Replacing an exponential by a rational function for a Yukawa well in three dimensions

(a) A particle in three dimensions has H = −∇² + V with V = −2/r − 36e^(−r)/r (ħ²/2m = 1). E₀ is its lowest energy with angular momentum ℓ = 1. Enclose E₀ using only rational arithmetic for the lower bound.
(b) As in (a), with ℓ = 3.

Bounds are rounded outwards (lower ones down, upper ones up). Gaps and percentages come from the rounded numbers as printed.

(a) Writing ψ = rYf(r), with Y a spherical harmonic, makes f a radial function in 5 dimensions, with ∇²f = f″ + 4f′/r and weight r⁴.

For real W(r), integrating ‖f′ + Wf‖² by parts gives H = A†A + U, with A = d/dr + W and U = V + div W − W², where div W = W′ + 4W/r (it is enough to treat f that vanish near r = 0). As A†A ≥ 0, E₀ ≥ inf U, and a number lies under U if the difference can be written with no negative term. Cutting the series of e^r makes the well deeper, so V may be replaced by a rational function under it.

With V ≥ −2/r − 36/(r + r²) and W = 3(13r + 16)/(5(r + 1)),
  div W − W² = −3(507r³ + 988r² + 203r − 320)/(25r(r + 1)²)
  r(r + 1)²(U + 62) = 29r³/25 + 86r²/25 − 59r/25 + 2/5 = (r − 1/3)²(29r/25 + 692/195) + (216/325)(r − 5/54)² ≥ 0
so E₀ ≥ −62.

With V ≥ −2/r − 36/(r + r² + r³/2) and W = (23r + 29)/(3(r + 1)),
  div W − W² = −(529r³ + 1058r² + 235r − 348)/(9r(r + 1)²)
  r(r + 1)²(r² + 2r + 2)(U + 297/5) = 28r⁵/45 + 22r⁴/45 + 1306r³/45 + 326r²/15 − 544r/45 + 4/3 = (r − 1/5)²(28r³/45 + 166r²/225 + 32954r/1125 + 100/3) + 164r²/1875 + 682r/9375 ≥ 0
so E₀ ≥ −297/5 = −59.4.

Upper bound. With the true V, f = e^(−ar) has ⟨H⟩ = a² − a − 18a(2a/(2a + 1))⁴, least near a = 9.29. For a = 28/3, E₀ ≤ 784/9 − 28/3 − 168(56/59)⁴ < −58.571.

So −59.400 ≤ E₀ ≤ −58.571, a gap of 0.96% of the kinetic energy (86.3). Numerically (uncertified) E₀ ≈ −58.5811. On the same scale the lower bounds −62.000 and −59.400 miss it by 4.0% and 0.95%, and the upper by 0.012%.

(b) Writing ψ = r³Yf(r), with Y a spherical harmonic, makes f a radial function in 9 dimensions, with ∇²f = f″ + 8f′/r and weight r⁸.

For real W(r), integrating ‖f′ + Wf‖² by parts gives H = A†A + U, with A = d/dr + W and U = V + div W − W², where div W = W′ + 8W/r (it is enough to treat f that vanish near r = 0).

With V ≥ −2/r − 36/(r + r²) and W = 2(r + 3)/(r + 1),
  div W − W² = −4(r + 2)(r² − 6)/(r(r + 1)²)
  r(r + 1)²(U + 27/5) = 7r³/5 + 4r²/5 − 53r/5 + 10 = (r − 3/2)²(7r/5 + 4) + (r − 1)² + r/4 ≥ 0
so E₀ ≥ −27/5 = −5.4.

With V ≥ −2/r − 36/(r + r² + r³/2) and W = (r + 6)/(r + 1),
  div W − W² = −(r³ + 4r² − 15r − 48)/(r(r + 1)²)
  r(r + 1)²(r² + 2r + 2)(U + 2) = r⁵ + 11r³ − 4r² − 26r + 20 = (r − 1)²(r³ + 2r² + 14r + 20) + 2r² ≥ 0
so E₀ ≥ −2.

Upper bound. With the true V, f = e^(−ar) has ⟨H⟩ = a² − a/2 − 9a(2a/(2a + 1))⁸, least near a = 3.16. For a = 3, E₀ ≤ 9 − 3/2 − 27(6/7)⁸ < −0.36.

So −2.00 ≤ E₀ ≤ −0.36, a gap of 18% of the kinetic energy (9.35). Numerically (uncertified) E₀ ≈ −0.529. On the same scale the lower bounds −5.40 and −2.00 miss it by 52% and 16%, and the upper by 1.8%.